Five particles with gravity in two dimensions: the lowest level of each permutation symmetry

Five particles of equal mass move in the two-dimensional continuum at zero total momentum, with H = Σpᵢ²/2m + Σv(rᵢⱼ) over 10 pairs and v(r) = −1/r. Units are ħ = m = 1. Functions of their positions are sorted by Young diagrams, from the symmetric [5] to the antisymmetric [1,1,1,1,1]. Bound the bottom E of the spectrum for each diagram. Which orderings follow?

Bounds and ranges are rounded outwards (lower ends down, upper ends up); error margins can move even an exact value by one in its last digit. Gaps come from the printed numbers.

Pairs. At zero total momentum H is the sum over pairs of ap² + v with a = 2/5 (Hall–Post), so an even pair is above that operator's lowest even level, and an odd pair above its lowest odd one (0 if there is none). These are at least −5/2 and −5/18. On average, even pairs outnumber odd ones by the diagram's content, Σ(column − row).
Stars. H is also half the sum, over each choice of a central particle, of the others moving independently around it in ap² + v with a = 1/4 (Lévy-Leblond). They must fill its levels as if each column of the diagram were one kind of fermion. Let Fₙ be the sum of the lowest n states; labels such as 1p count the levels within a partial wave. A column of length n then contributes [(5 − n)Fₙ + nFₙ₋₁]/2. The lowest states are at or above −4 (1s) and −4/9 (2s, 1p ×2).
diagram | content | even, odd pairs | pairs: E ≥
[5] | 10 | 10, 0 | −25.00
[4,1] | 5 | 7.5, 2.5 | −19.45
[3,2] | 2 | 6, 4 | −16.12
[3,1,1] | 0 | 5, 5 | −13.89
[2,2,1] | −2 | 4, 6 | −11.67
[2,1,1,1] | −5 | 2.5, 7.5 | −8.34
[1,1,1,1,1] | −10 | 0, 10 | −2.78
Stars beat pairs for none of these; for [1,1,1,1,1] they give 2.5 F₄ ≥ −13.34.

Upper bounds come from one determinant for each column, a product that has exactly that symmetry because the columns fill nested sets of oscillator orbitals, the lowest being exp(−r²/2s), filled in the order x, y, xx, xy, …. With Q quanta, their internal kinetic energy is (Q + 4)/2s, and their potential energy is a sum of Talmi integrals Iₖ, the means of v in the densities r²ᵏ exp(−r²/2s). As v is concave in r², any tangent α + λr² lies above it, and that solvable problem bounds E from the same side (envelope theory). The gap to the best lower bound is relative to the size of the lower bound.
diagram | Q | ⟨V⟩ | s | E ≤ | envelope: E ≤ | gap
[5] | 0 | 10I₀ | 0.102 | −19.63 | −6.24 | 21%
[4,1] | 1 | (15/2)I₀ + (5/2)I₁ | 0.208 | −12.02 | −3.99 | 38%
[3,2] | 2 | (23/4)I₀ + (7/2)I₁ + (3/4)I₂ | 0.379 | −7.92 | −2.77 | 51%
[3,1,1] | 2 | 5I₀ + 5I₁ | 0.407 | −7.36 | −2.77 | 47%
[2,2,1] | 3 | (7/2)I₀ + (11/2)I₁ + I₂ | 0.711 | −4.92 | −2.04 | 58%
[2,1,1,1] | 4 | (19/8)I₀ + (15/2)I₁ − (17/8)I₂ + (9/4)I₃ | 1.12 | −3.57 | −1.56 | 57%
[1,1,1,1,1] | 6 | (79/8)I₁ − (19/4)I₂ + (39/8)I₃ | 2.91 | −1.71 | −0.99 | 38%

What follows. The bounds order 13 of the 21 pairs of diagrams, through chains of these steps: [5] is below [4,1], [3,2] and [3,1,1]; [4,1] is below [2,2,1] and [2,1,1,1]; [3,2], [3,1,1], [2,2,1] and [2,1,1,1] are below [1,1,1,1,1]. The step from [5] to [4,1] costs between 0.18 and 13.